Bazley's bounds for two electrons on a 4-sphere, with truncated Coulomb repulsion

Two electrons on the surface of a 4-sphere in ℝ⁵ have H = −½(∇₁² + ∇₂²) + V, with V = 1/(0.5 + r) along the chord r, for unit radius. E is the second level of symmetry ³Dᵉ, whose states are functions of r times x₁y₁ − x₂y₂.

Bounds are rounded outwards (lower ones down, upper ones up). Gaps come from the printed numbers.

Write the state as f(r) times the free state with orbital momenta 0 and 2. On f, H = 5 + K + V, and means ⟨…⟩ have the weight r⁵(4 − r²)² on [0, 2]. Here Krᵏ = ¼k(k + 10) rᵏ − k(k + 4) rᵏ⁻², so Kr² = −12 + 6r² and Kr⁴ = −32r² + 14r⁴. ⟨Krᵏ⟩ = 0 and ⟨r⟩ = 320/231 give ⟨r²⟩ = 2, ⟨r³⟩ = 1280/429, ⟨r⁴⟩ = 32/7, ⟨r⁵⟩ = 1024/143, ⟨r⁶⟩ = 80/7, ⟨r⁷⟩ = 4096/221, ⟨r⁸⟩ = 640/21 and ⟨r⁹⟩ = 16384/323.

K has eigenfunctions f₀ = 1, f₁ = 1 − (1/2)r² and f₂ = 1 − (7/6)r² + (7/24)r⁴, at 0, 6 and 14, and ⟨f₁²⟩ = ⟨1 − r² + (1/4)r⁴⟩ = 1 − 2 + 8/7 = 1/7 and ⟨f₂²⟩ = ⟨1 − (7/3)r² + (35/18)r⁴ − (49/72)r⁶ + (49/576)r⁸⟩ = 1 − 14/3 + 80/9 − 70/9 + 70/27 = 1/27. If P projects on the first n, Schwarz's inequality gives Bazley's V ≥ P(PV⁻¹P)⁻¹P. K plus this smaller operator is an n × n matrix with all other levels untouched, so its levels are lower bounds. V⁻¹ = 0.5 + r needs
⟨f₀|0.5 + r|f₀⟩ = ⟨1/2 + r⟩ = 1/2 + 320/231 = 871/462
⟨f₀|0.5 + r|f₁⟩ = ⟨1/2 + r − (1/4)r² − (1/2)r³⟩ = 1/2 + 320/231 − 1/2 − 640/429 = −320/3003
⟨f₁|0.5 + r|f₁⟩ = ⟨1/2 + r − (1/2)r² − r³ + (1/8)r⁴ + (1/4)r⁵⟩ = 527/2002
⟨f₀|0.5 + r|f₂⟩ = ⟨1/2 + r − (7/12)r² − (7/6)r³ + (7/48)r⁴ + (7/24)r⁵⟩ = −64/9009
⟨f₁|0.5 + r|f₂⟩ = ⟨1/2 + r − (5/6)r² − (5/3)r³ + (7/16)r⁴ + (7/8)r⁵ − (7/96)r⁶ − (7/48)r⁷⟩ = −3776/153153
⟨f₂|0.5 + r|f₂⟩ = ⟨1/2 + r − (7/6)r² − (7/3)r³ + (35/36)r⁴ + (35/18)r⁵ − (49/144)r⁶ − (49/72)r⁷ + (49/1152)r⁸ + (49/576)r⁹⟩ = 1177723/17459442.
Normalized, V⁻¹ ≈ [[1.885, −0.2819, −0.03691], [−0.2819, 1.843, −0.3390], [−0.03691, −0.3390, 1.821]], which is inverted before rounding.
For n = 2, inverting and adding K gives [[0.5428, 0.0831], [0.0831, 6.5554]], with second eigenvalue 3.5491 + √(3.0063² + 0.0831²) ≈ 6.557 < 14, so E − 5 ≥ 6.556.
For n = 3, inverting and adding K gives [[0.5442, 0.0883, 0.0275], [0.0883, 6.5763, 0.1090], [0.0275, 0.1090, 14.5699]], with second eigenvalue 6.576 < 24, so E − 5 ≥ 6.576.

Rayleigh–Ritz in the same functions gives upper bounds. Here are the bounds on E − 5, with gaps relative to V's shift of this level, about 0.579.
n | lower | upper | gap
2 | 6.556 | 6.582 | 4.5%
3 | 6.5760 | 6.5795 | 0.60%
4 | 6.57859 | 6.57940 | 0.14%
8 | 6.579355 | 6.579372 | 0.0029%
16 | 6.57937126 | 6.57937143 | 2.9×10⁻⁵%
32 | 6.57937142595 | 6.57937142696 | 1.7×10⁻⁷%
Altogether 11.57937142595 ≤ E ≤ 11.57937142696.